Testing eleven moments of four fermion modes

The c are fermion operators, and n = c†c. Does any state have these means?
  (a) ⟨n₁⟩ = 0.42, ⟨n₂⟩ = 0.58, ⟨n₃⟩ = 0.72, ⟨n₄⟩ = 0.18, ⟨n₁n₄⟩ = 0.02, ⟨n₂n₃⟩ = 0.02, ⟨n₂n₄⟩ = 0.08, ⟨c†₂c₄⟩ = −0.22, ⟨n₂c†₁c₄⟩ = −0.12, ⟨n₃c†₁c₄⟩ = −0.16, ⟨n₃c†₂c₄⟩ = −0.16
  (b) ⟨n₁⟩ = 0.5, ⟨n₂⟩ = 0.8, ⟨n₃⟩ = 0.5, ⟨n₄⟩ = 0.2, ⟨n₁n₄⟩ = 0.1, ⟨n₂n₃⟩ = 0.4, ⟨n₂n₄⟩ = 0, ⟨c†₂c₄⟩ = 0.4, ⟨n₂c†₁c₄⟩ = 0, ⟨n₃c†₁c₄⟩ = 0, ⟨n₃c†₂c₄⟩ = 0.2
  (c) ⟨n₁⟩ = 0.7, ⟨n₂⟩ = 0.4, ⟨n₃⟩ = 0.55, ⟨n₄⟩ = 0.55, ⟨n₁n₄⟩ = 0.15, ⟨n₂n₃⟩ = 0.1, ⟨n₂n₄⟩ = 0.25, ⟨c†₂c₄⟩ = −0.15, ⟨n₂c†₁c₄⟩ = −0.35, ⟨n₃c†₁c₄⟩ = 0.1, ⟨n₃c†₂c₄⟩ = 0.2
  (d) ⟨n₁⟩ = 0.1, ⟨n₂⟩ = 0.5, ⟨n₃⟩ = 0.6, ⟨n₄⟩ = 0.8, ⟨n₁n₄⟩ = 0, ⟨n₂n₃⟩ = 0.1, ⟨n₂n₄⟩ = 0.4, ⟨c†₂c₄⟩ = −0.2, ⟨n₂c†₁c₄⟩ = 0, ⟨n₃c†₁c₄⟩ = 0.2, ⟨n₃c†₂c₄⟩ = −0.2

(a) For A = x₁·n₂ + x₂·c†₂c₄ + x₃·n₃ + x₄·c†₄c₁ with real x, every state has ⟨A†A⟩ = xᵀMx ≥ 0 (the G condition). Here Mᵢⱼ is the real part of ⟨Oᵢ†Oⱼ⟩, for the operators O in A. The given means are real, so the adjoint of each operator has the same mean:
  M₁₁ = ⟨n₂⟩; M₁₂ = ⟨c†₂c₄⟩; M₁₃ = ⟨n₂n₃⟩; M₁₄ = ⟨n₂c†₁c₄⟩
  M₂₂ = ⟨n₄⟩ − ⟨n₂n₄⟩; M₂₃ = ⟨n₃c†₂c₄⟩; M₂₄ = 0
  M₃₃ = ⟨n₃⟩; M₃₄ = ⟨n₃c†₁c₄⟩
  M₄₄ = ⟨n₁⟩ − ⟨n₁n₄⟩
With the given numbers, M = [[0.58, −0.22, 0.02, −0.12], [−0.22, 0.1, −0.16, 0], [0.02, −0.16, 0.72, −0.16], [−0.12, 0, −0.16, 0.4]]. No principal 2 × 2 minor is negative. Completing squares,
  50xᵀMx = (1/5)(−11x₁ + 5x₂ − 8x₃)² + (1/5)(−3x₁ − 4x₃ + 10x₄)² + (1/3)(3x₁ − 19x₃)² − (301/3)x₃².

The squared forms are independent, so a negative coefficient makes xᵀMx negative for some x, and no state has these means. For example, A = n₂ + n₃ + 3c†₂c₄ + c†₄c₁ demands ⟨n₁⟩ + ⟨n₂⟩ + ⟨n₃⟩ + 9⟨n₄⟩ + 6⟨c†₂c₄⟩ − ⟨n₁n₄⟩ + 2⟨n₂n₃⟩ − 9⟨n₂n₄⟩ + 2⟨n₂c†₁c₄⟩ + 2⟨n₃c†₁c₄⟩ + 6⟨n₃c†₂c₄⟩ ≥ 0, but 0.42 + 0.58 + 0.72 + 9·0.18 + 6·(−0.22) − 0.02 + 2·0.02 − 9·0.08 + 2·(−0.12) + 2·(−0.16) + 6·(−0.16) = −0.2.

(b) With the given numbers, M = [[0.8, 0.4, 0.4, 0], [0.4, 0.2, 0.2, 0], [0.4, 0.2, 0.5, 0], [0, 0, 0, 0.4]]. Completing squares,
  10xᵀMx = 4x₄² + 2(2x₁ + x₂ + x₃)² + 3x₃².

No square has a negative coefficient, which proves nothing by itself. But the means are those of −2|1100⟩ − |1001⟩ + 2|0110⟩ − |0011⟩ (created in the order of the modes), of squared norm 10.

(c) With the given numbers, M = [[0.4, −0.15, 0.1, −0.35], [−0.15, 0.3, 0.2, 0], [0.1, 0.2, 0.55, 0.1], [−0.35, 0, 0.1, 0.55]]. Completing squares,
  20xᵀMx = (1/6)(−3x₁ + 6x₂ + 4x₃)² + (1/11)(−7x₁ + 2x₃ + 11x₄)² + (1/990)(45x₁ + 116x₃)² − (253/45)x₃².

No state has these means: A = 2n₂ − n₃ + 2c†₂c₄ + c†₄c₁ demands ⟨n₁⟩ + 4⟨n₂⟩ + ⟨n₃⟩ + 4⟨n₄⟩ + 8⟨c†₂c₄⟩ − ⟨n₁n₄⟩ − 4⟨n₂n₃⟩ − 4⟨n₂n₄⟩ + 4⟨n₂c†₁c₄⟩ − 2⟨n₃c†₁c₄⟩ − 4⟨n₃c†₂c₄⟩ ≥ 0, but 0.7 + 4·0.4 + 0.55 + 4·0.55 + 8·(−0.15) − 0.15 − 4·0.1 − 4·0.25 + 4·(−0.35) − 2·0.1 − 4·0.2 = −0.1.

(d) With the given numbers, M = [[0.5, −0.2, 0.1, 0], [−0.2, 0.4, −0.2, 0], [0.1, −0.2, 0.6, 0.2], [0, 0, 0.2, 0.1]]. Completing squares,
  10xᵀMx = (2x₃ + x₄)² + (−x₁ + 2x₂ − x₃)² + 4x₁² + x₃².

The means pass, and are those of −|1010⟩ + |0110⟩ + 2|0101⟩ + 2|0011⟩, of squared norm 10.